Moments of a positive wave function for a sextic potential in three dimensions

(a) A particle in three dimensions has H = −∇² + V with V = r⁶/4 + 2r⁴ + r² (ħ²/2m = 1). E₀ is its lowest energy. Enclose E₀ by the method of Handy and Bessis, with no trial state.
(b) As in (a), with V = r⁶/4 + 2r⁴ + 2r².

Bounds are rounded outwards (lower ones down, upper ones up). Gaps and percentages come from the rounded numbers as printed.

(a) The ground state has no node, so work among radial states. Here ∇²ψ = ψ″ + 2ψ′/r, with weight r².

The lowest eigenfunction ψ is positive, so μₙ = (r²ⁿ e^(−r⁴/8 − r²), ψ) are moments of a positive measure; set μ₀ = 1. Moving H onto the test function gives Eμₙ = (H(r²ⁿ e^(−r⁴/8 − r²)), ψ), which fixes each next moment.

Eμ₀ = 6μ₀ − μ₁/2 gives μ₁ = 12 − 2E. Now μ₁ ≥ 0, that is E ≤ 6.

Eμ₁ = −6μ₀ + 14μ₁ + 3μ₂/2 gives μ₂ = (−4E² + 80E − 324)/3. By Cauchy–Schwarz, μ₀μ₂ − μ₁² ≥ 0, that is −4E² + 56E − 189 ≥ 0. Its real zeros are near 5.67712 and 8.32. It is negative for E ≤ 5.677, so E₀ > 5.677.

Eμ₂ = −20μ₁ + 22μ₂ + 7μ₃/2 gives μ₃ = (−8E³ + 336E² − 4408E + 15696)/21. By Cauchy–Schwarz, μ₁μ₃ − μ₂² ≥ 0, that is −4E⁴ + 136E³ − 1525E² + 6876E − 10611 ≥ 0. Its real zeros are near 3.49, 5.694441, 7.88 and 16.9. It is negative on [5.6945, 6], so E₀ < 5.6945.

Eμ₃ = −42μ₂ + 30μ₃ + 11μ₄/2 gives μ₄ = (−16E⁴ + 1152E³ − 31328E² + 342912E − 1132272)/231. By Cauchy–Schwarz, μ₂μ₄ − μ₃² ≥ 0, that is −4E⁶ + 280E⁵ − 7173E⁴ + 87320E³ − 546464E² + 1724040E − 2218995 ≥ 0. Its real zeros are near 5.691975, 9.61, 16.9 and 29.6. It is negative on [5.677, 5.6919], so E₀ > 5.6919.

So 5.69190 ≤ E₀ ≤ 5.69450, a gap of 0.046% of the zero-point energy. Numerically (uncertified) E₀ ≈ 5.692362. On the same scale the lower bounds 5.67700 and 5.69190 miss it by 0.27% and 0.0081%, and the upper bounds 6.00000 and 5.69450 by 5.4% and 0.038%.

(b) Eμ₀ = 6μ₀ + μ₁/2 gives μ₁ = 2E − 12. Now μ₁ ≥ 0, that is E ≥ 6.

Eμ₁ = −6μ₀ + 14μ₁ + 5μ₂/2 gives μ₂ = (4E² − 80E + 348)/5. By Cauchy–Schwarz, μ₀μ₂ − μ₁² ≥ 0, that is −4E² + 40E − 93 ≥ 0. Its real zeros are near 3.68 and 6.32288. It is negative for E ≥ 6.323, so E₀ < 6.323.

Eμ₂ = −20μ₁ + 22μ₂ + 9μ₃/2 gives μ₃ = (8E³ − 336E² + 4616E − 17712)/45. By Cauchy–Schwarz, μ₁μ₃ − μ₂² ≥ 0, that is −4E⁴ + 120E³ − 1021E² + 2940E − 1701 ≥ 0. Its real zeros are near 0.763, 4.91, 6.294562 and 18.0. It is negative on [6, 6.2945], so E₀ > 6.2945.

Eμ₃ = −42μ₂ + 30μ₃ + 13μ₄/2 gives μ₄ = (16E⁴ − 1152E³ + 32416E² − 372864E + 1325808)/585. By Cauchy–Schwarz, μ₂μ₄ − μ₃² ≥ 0, that is −4E⁶ + 264E⁵ − 5957E⁴ + 56856E³ − 218920E² + 52056E + 1158381 ≥ 0. Its real zeros are near −1.77, 6.299454, 17.9 and 30.7. It is negative on [6.2995, 6.323], so E₀ < 6.2995.

So 6.2945 ≤ E₀ ≤ 6.2995, a gap of 0.079% of the zero-point energy. Numerically (uncertified) E₀ ≈ 6.29859. On the same scale the lower bounds 6.0000 and 6.2945 miss it by 4.7% and 0.065%, and the upper bounds 6.3230 and 6.2995 by 0.39% and 0.014%.